A Delsarte–Yudin test of the axes through an eigenspace embedding of the Johnson graph J(9, 3) as a ground state of 1/(r² + 2) on ℝP²⁶

N = 84 undirected axes in ℝ²⁷ act as classical particles. Two at an angle θ have the distance r = sin θ. The energy E sums 1/(r² + 2) over all 3486 pairs, and E₀ is its minimum. The candidate is the axes through the vertices of the Johnson graph J(9, 3), which is distance-regular with intersection array {18, 10, 4; 1, 4, 9}, projected on the eigenspace 2 of its adjacency matrix and normalized.

Bounds are rounded outwards (lower ones down, upper ones up). Unlike other decimals, differences from a bound (also as percentages) use its printed value, and shares of the slack are rounded so that they add up.

A vertex has 18, 45, 20 others at graph distances 1, 2, 3. The eigenvalue equation for the inner products t_i at distance i reads 18t₁ = 2, 1 + 7t₁ + 10t₂ = 2t₁, 4t₁ + 10t₂ + 4t₃ = 2t₂, so they are 1/9, −7/45, 1/5. Their squares sum to 28/9 over all vertices, which confirms the dimension 84/(28/9) = 27. For axes these inner products are squared.

With t = cos²θ, a pair has f(t) = 1/(3 − t). The zonal polynomials of ℝP²⁶ are P₁ = (27t − 1)/26, P₂ = (899t² − 174t + 3)/728, P₃ = (2387t³ − 1023t² + 93t − 1)/1456, P₄ = (15873t⁴ − 11396t³ + 2310t² − 132t + 1)/6656, P₅ = (848003t⁵ − 887445t⁴ + 303030t³ − 38850t² + 1575t − 9)/226304, … Decimals are calculated from unrounded values, and then rounded.
t | partners n | f | P₁ | P₂ | P₃ | P₄ | P₅
1/81 | 18 | 81/242 | −1/39 | 811/597051 | −109/48361131 | −4.4865×10⁻⁵ | 2.2416×10⁻⁵
49/2025 | 45 | 2025/6026 | −1/75 | −0.00093954 | 0.00047061 | −0.00014987 | 4.5778×10⁻⁵
1/25 | 20 | 25/74 | 1/325 | −197/56875 | 1207/1421875 | −971/5078125 | 3.9986×10⁻⁵
So E/N = ½ Σ n f = 13.9517608. The candidate's structure factors S_k = 1 + Σ n P_k are S₁ = 0, S₂ = 0.91290, S₃ = 1.0381, S₄ = 0.98862, S₅ = 1.0033, so it's a 1-design. Any configuration's S_k are sums of squares, and for h = Σ c_k P_k,
2E/N = 84c₀ − h(1) + Σ n (f − h) + Σ_(k≥1) c_k S_k.
A bound needs h ≤ f and c₁, c₂, … ≥ 0.

Interpolating f at its own 1/81, 1/81, 49/2025, 49/2025, 1/25, 1/25 gives Newton coefficients 81/242, 6561/58564, 0.0376474189, 0.0126511821, 0.004274048, 0.00144393513, and h = 0.337598681 + 0.114473195 P₁ + 0.0348895563 P₂ + 0.00967781808 P₃ + 0.00235740292 P₄ + 0.000385338609 P₅. It proves E₀/N ≥ 13.92945, and misses the candidate by (c₂S₂ + c₃S₃ + c₄S₄ + c₅S₅)/2 ≈ 0.0223.

With S₁ = 0 the 83 partners have the mean t = 19/747, so Jensen's inequality suggests a tangent nearby. At t = 1/39, f = 39/116 and f′ = 1521/13456, so the tangent is h = 1703/5046 + (2197/20184) P₁. The slack f − h = (1521/13456)(t − 1/39)²/(3 − t) is nonnegative on [0, 1). Hence E₀/N ≥ (84c₀ − h(1))/2 = (84 × 1703/5046 − 3003/6728)/2, and
13.951620 ≤ E₀/N ≤ 13.951761.

These bounds differ by 0.000141, which is 0.24% of the 0.0586 saved over random positions. Of the slack, 42.8% comes from t = 1/81, 1.3% from t = 49/2025 and 55.9% from t = 1/25. The best of 15 numerical descents stops 6.2×10⁻⁶ per particle above the candidate, so its optimality is left open here.